An acceptor in a spherical valence band under uniaxial strain

The Luttinger parameters are γ₁ = 1 and γ₂ = γ₃ = 0.2. With spin-3/2 matrices J, in effective atomic units, H = 0.75p² − 0.2(p·J)² − J_z² − 1/r. Enclose E, the lowest level with F_z = L_z + J_z = 1/2 and odd parity, in the 3D continuum.

Bounds are rounded outwards (lower ones down, upper ones up), and each ε up to which W ≥ 0 is proved is rounded down. Gaps and percentages come from the printed numbers.

The bands' inverse masses are 0.6 and 1.4. At p = 0 the states J_z = 3/2, 1/2, −1/2, −3/2 have energies −2.25, −0.25, −0.25 and −2.25, so the lowest edge is E₀ = −2.25. The kinetic energy is ½p·Gp for a 12×12 matrix G, whose symmetric choice has eigenvalues 0.2 (×4), 1.2 (×6) and 2 (×2). The momenta commute, so 0.4iε_abc J_c can be added to G_ab for free, which makes them 0.6 (×10) and 3 (×2).

The kinetic energy is at least 0.3p², and the sector's lowest Coulomb level has n = 2, so E ≥ −1/(2·0.6·2²) − 2.25 ≥ −2.4584. From above, the trial function r e^(−λr) with nℓ, m, spin = 2p, −1, 3/2 has ⟨H⟩ = 0.54λ² − 0.5λ − 2.25, and λ = 0.46 gives E ≤ −2.3657.

To prove E ≥ ε, show that H − ε has no negative eigenvalue. For a share t of the kinetic energy, write H − ε = [t(p² + λ²)/2 − 1/r] + W. The bracket is diagonal in the Sturmians, which are Coulomb functions with the common exponent λ and ⟨1/r⟩ = 1. Its entries are tλn − 1, with n = radial nodes + ℓ + 1, so only the first few are negative. W is a sum of squares ‖Xψ‖². Projecting each Xψ on a few Sturmians can only lower it, and leaves a finite matrix (Bazley–Fox).

Now every square is projected on n ≤ N + 1 and ℓ ≤ max ℓ + 1. The upper bound is Rayleigh–Ritz's on n ≤ N, with its own λ, and both are checked in interval arithmetic.
N | max ℓ | functions | λ | t | lower | upper | gap/binding | seconds, given λ
2 | 1 | 3 | 0.65 | 0.58 | −2.3736 | −2.3662 | 0.062 | 0.04
3 | 2 | 6 | 0.65 | 0.57 | −2.3713 | −2.3670 | 0.036 | 0.05
4 | 3 | 13 | 0.65 | 0.56 | −2.37043 | −2.36979 | 0.0053 | 0.05
6 | 5 | 31 | 0.8 | 0.37 | −2.370165 | −2.370068 | 8.1e-4 | 0.06
8 | 6 | 53 | 1 | 0.24 | −2.370126 | −2.3701079 | 1.5e-4 | 0.06
11 | 7 | 102 | 1 | 0.24 | −2.3701164 | −2.37011339 | 2.5e-5 | 0.08
15 | 8 | 162 | 1.2 | 0.16 | −2.37011444 | −2.37011403 | 3.4e-6 | 0.1
21 | 9 | 300 | 1.5 | 0.1 | −2.370114147 | −2.370114113 | 2.8e-7 | 0.3
The binding energy obeys 0.120114113 ≤ E₀ − E ≤ 0.120114147, and relative gaps use its lower end. The earlier lower bound falls short of the best upper one by 74% (heaviest mass).

At N = 11 and ε = −2.3701164, W = ½p·(G − 0.24)p + diag(0.0001164, 2.0001164, 2.0001164, 0.0001164).

Keeping only the lowest angular momenta, at N = 11 and the same λ, with t searched afresh:
max ℓ | its weight in ψ at N = 21 (uncertified) | lower | upper
1 | 0.9813 | −2.3740 | −2.3672
3 | 0.0184 | −2.370214 | −2.370037
5 | 3.0e-4 | −2.3701182 | −2.3701119

At N = 11 and λ = 1, a small t leaves more Sturmians with tλn < 1, and a large t makes W ≥ 0 fail sooner:
t | 1/(tλ) | W ≥ 0 is proved up to ε = | lower
0.02 | 50.0 | −2.2600 | none found
0.06 | 16.7 | −2.2800 | none found
0.1 | 10.0 | −2.3000 | −2.3701185
0.24 | 4.17 | −2.3700 | −2.3701164
0.41 | 2.44 | −2.4550 | −2.4551

The best Ritz function's moments (uncertified), with the first trial's in brackets, are ⟨1/r⟩ ≈ 0.244 (0.230), ⟨r⟩ ≈ 5.17 (5.43), ⟨p²⟩ ≈ 0.246 (0.212), ⟨J_z⟩ ≈ 1.50 (1.50) and ⟨J_z²⟩ ≈ 2.25 (2.25).

Other levels, bounded the same way:
sector | level | lower | upper | level − E ≥ | ≤
F_z = 3/2, even | 1 | −2.79610 | −2.79605 | −0.42599 | −0.42593
F_z = 1/2, even | 1 | −2.31152 | −2.31150 | 0.05859 | 0.05862
F_z = 3/2, odd | 1 | −2.40784 | −2.40782 | −0.03773 | −0.03770

The sector's lowest level of H + gJ_z² is concave in g, and its slope is the mean ⟨J_z²⟩. So the chords between lower bounds at ±g and E ≤ −2.370114113 enclose that mean.
g | lower at g | lower at −g | mean ≥ | ≤
0.3 | −1.695988015 | −3.044645773 | 2.2470 | 2.2485
0.03 | −2.302677020 | −2.437554959 | 2.24790 | 2.24803
0.003 | −2.363370262 | −2.376858067 | 2.247950 | 2.247985